Elementary eigenfunctions of Li²⁺ beside an antiproton at E = −1/8

An electron in ℝ³ has H = −½Δ − 3/r_A + 1/r_B in atomic units, with A and B fixed R apart. In ξ = (r_A+r_B)/R and η = (r_B−r_A)/R, some eigenfunctions are an exponential times a polynomial. At which distances does that happen for axial angular momentum 3 and energy −1/8? Which levels are these, and what bounds follow at other R?

Bounds are rounded outwards (lower ones down, upper ones up). Slacks come from the printed bounds.

Put p = (1/4)R and ψ = (x+iy)³f(ξ)g(η), with AB along z. Then 2r_Ar_B(H + 1/8) acts on fg as X + Y, where
X = −(ξ²−1)∂² − 8ξ∂ + p²(ξ²−1) − 8pξ and Y = −(1−η²)∂² + 8η∂ + p²(1−η²) − 16pη,
the last coefficients being R times the charges' sum 2 and difference 4. A solution needs Xf = αf and Yg = −αg. With s = ξ − 1, X acts as follows on the powers of s that multiply e^(−ps):
1 → 0.
So it keeps polynomials of degree 0. In w = −η − 1, −Y has the same form, and keeps those of degree 4:
1 → −8p − 8pw,
w → −8 + (−4p − 8)w − 6pw²,
w² → −20w − 18w² − 4pw³,
w³ → −36w² + (4p − 30)w³ − 2pw⁴,
w⁴ → −56w³ + (8p − 44)w⁴.

The constant forces α = 0. The leading minors of minus the 5×5 tridiagonal matrix are
8p,
32p²,
−384p²,
−3072p³ − 11520p²,
24576p⁴ − 506880p².
The last vanishes, for p ≠ 0, exactly when 8p² − 165 = 0. That has one positive root. The zeros of f on ξ > 1 and of g on |η| < 1 then say which level it is, by Sturm's theorem, and it is named after its united-atom limit.

p ≈ 4.541, R₀ in [18.165, 18.166], α = 0: f ≈ e^(−pξ) has no node and g ≈ (η+2.47)(η+1.77)(η+1.32)(η−0.71)e^(pη) has one node, so this is 5gφ.

By the virial theorem the product RE falls along a level as R grows. So (−1/8)R₀/R is a lower bound at every R < R₀, and an upper bound at every R > R₀. Here it is beside enclosures from long Laguerre and Legendre series with proved tails, the slack being its distance from their nearer end:
level | R | bound | enclosure | slack/(−E)
5gφ | 17 | E ≥ −0.1336 | [−0.1220, −0.1219] | 9.5%
5gφ | 19 | E ≤ −0.1195 | [−0.1271, −0.1270] | 5.9%